Stretching zero-point energy of methaneselenol

Consider the 5 bonds of methaneselenol (SMILES C[SeH]), leaving out all other motion: 1 is C–Se (1.970 Å, a = 1.52 Å⁻¹); 2 and 3 are C–H (1.098 Å, a = 1.95 Å⁻¹); 4 is C–H (1.099 Å, a = 1.93 Å⁻¹); 5 is Se–H (1.477 Å, a = 1.62 Å⁻¹). With Δrᵢ a bond's extension and aᵢ its Morse parameter, let xᵢ = aᵢΔrᵢ ∈ ℝ, pᵢ = −i∂/∂xᵢ and yᵢ = 1 − exp(−xᵢ). Wilson's kinetic matrix and B3LYP/def2-SVP force constants, rounded and without couplings under 0.4%, give symmetric matrices g and f. In cm⁻¹, H = p·gp + y·fy, with

p·gp = 3.73p₁² + 68.9(p₂² + p₃²) + 67.5p₄² + 44.5p₅² − 3(p₁p₂ + p₁p₃) − 2.3p₁p₄ − 3.8p₂p₃ − 3.5(p₂p₄ + p₃p₄),
y·fy = 29100y₁² + 35800(y₂² + y₃²) + 36600y₄² + 32600y₅² + 680(y₁y₂ + y₁y₃) + 610y₁y₄ − 310y₄y₅.

Bound its lowest eigenvalue E. All claims are about this model, not about experiment.

Bounds, including any figure marked "at least", are rounded outwards (lower ones down, upper ones up); within lower bounds, ε and d·η/2 are rounded up, and the bonds' energies down. The percentages below come from the printed numbers.

Uncoupled, each bond would be a Morse oscillator with energy √(gᵢᵢfᵢᵢ) − gᵢᵢ/4, in all 328.526 + 2·1553.323 + 1554.907 + 1193.325 = 6183.404. Since |2gᵢⱼpᵢpⱼ| ≤ ε(gᵢᵢpᵢ² + gⱼⱼpⱼ²) for ε = |gᵢⱼ|/√(gᵢᵢgⱼⱼ), and likewise for f, paying for the cross terms leaves the shares (0.739, 0.852, 0.852, 0.875, 1) of the gᵢᵢ and (0.968, 0.989, 0.989, 0.985, 0.995) of the fᵢᵢ. So E ≥ 277.96 + 2·1427 + 1444.43 + 1190.31 = 5766.7, and with one quantum in bond 1 the next level is at least 6318.49.

Completing a square with any vector field F(x) gives p·gp ≥ div F − F·g⁻¹F. Take F = N(y − η) for a matrix N with diagonal d, so that div F = Σdᵢ(1 − yᵢ), and put η = f⁻¹d/2. What remains is a quadratic form, and

E ≥ tr N − d·η/2 whenever f − Nᵀg⁻¹N ⪰ 0.

For N = diag(245.6, 1490.3, 1490.3, 1498.7, 1201.4) that matrix has the pivots 12500, 2890, 2080, 151, 6.23, and E ≥ 5926.3 − 57.91. The choice N = √(gf) makes the matrix vanish. Its trace is half the sum of the harmonic frequencies 650.9, 2408.8, 3058.1, 3181.9, 3184.1, which before their rounding is at least 6241.895. It has d = (326.12, 1569.99, 1569.99, 1571.35, 1204.45) and η = (0.00487, 0.0219, 0.0219, 0.0215, 0.0186), whose unrounded values give d·η/2 ≤ 63.229.

From above, take the product of exp(−bᵢ(1 − mᵢ)xᵢ + bᵢyᵢ), with b = (88.33, 22.79, 22.79, 23.29, 27.07) and means ⟨y⟩ = m = (0.00492, 0.0219, 0.0219, 0.0215, 0.0186). Its energy is 3060.01 (kinetic) + 3060.17 (variances) + 63.33 (m·fm). Ritz's method multiplies it by polynomials in y. Each distance below is to the best opposite bound, 6178.68298 or 6178.68356, relative to the anharmonic correction 63.229.

method | bound | distance | time
N diagonal | ≥ 5868.39 | 491% | 40 ms
N on bonds that meet (19 entries) | ≥ 6172.8 | 9.3% | 30 ms
N full (25 entries) | ≥ 6178.666 | 0.028% | 20 ms
degree 0 (1 function) | ≤ 6183.6 | 7.8% | 30 ms
degree 2 (21 functions) | ≤ 6178.779 | 0.15% | 30 ms
degree 4 (126 functions) | ≤ 6178.6844 | 0.0022% | 40 ms
degree 6 (462 functions) | ≤ 6178.68356 | 0.00092% | 60 ms

Temple's inequality, with the variance 0.08012 at degree 6 and the next level's bound 6318.49, gives E ≥ 6178.68298. That beats the full N. So 6178.68298 ≤ E ≤ 6178.68356 for methaneselenol, and the uncoupled value is too high by at least 4.7.

Forcing some entries of N to zero, and maximizing its trace again, shows what the 5 kinds of pair with the largest |NᵢⱼNⱼᵢ| are worth; the loss is the fall in the lower bound. Couplings are relative to the geometric mean of the diagonal, and the correlation of the y's is the Ritz state's.

pairs | bonds | in g | in f | correlation | loss
(2,3) | C–H, C–H | −0.028 | 0 | −0.014 | 43
(2,4) (3,4) | C–H, C–H | −0.026 | 0 | −0.013 | 56
(1,2) (1,3) | C–Se, C–H | −0.094 | 0.011 | −0.040 | 87
(1,4) | C–Se, C–H | −0.072 | 0.009 | −0.032 | 46
(4,5) | C–H, Se–H | 0 | −0.004 | 0.002 | 5.5

For other masses, recalculate the full N, and the Ritz value at degree 6 with b and m adapted to the new g. A deuteron on bond 2 makes g₂₂ = 37.12 and 5767.431 ≤ E ≤ 5767.453. A deuteron on bond 4 makes g₄₄ = 36.37 and 5767.466 ≤ E ≤ 5767.487. A deuteron on bond 5 makes g₅₅ = 22.57 and 5837.513 ≤ E ≤ 5837.530. In this model deuterium therefore prefers bond 2 (C–H), by at least 0.013 cm⁻¹.

Gaps and ratios use the printed bounds unless stated. Intermediate decimals and uncertified values are each rounded from full precision. The final lower bound is from Temple's inequality.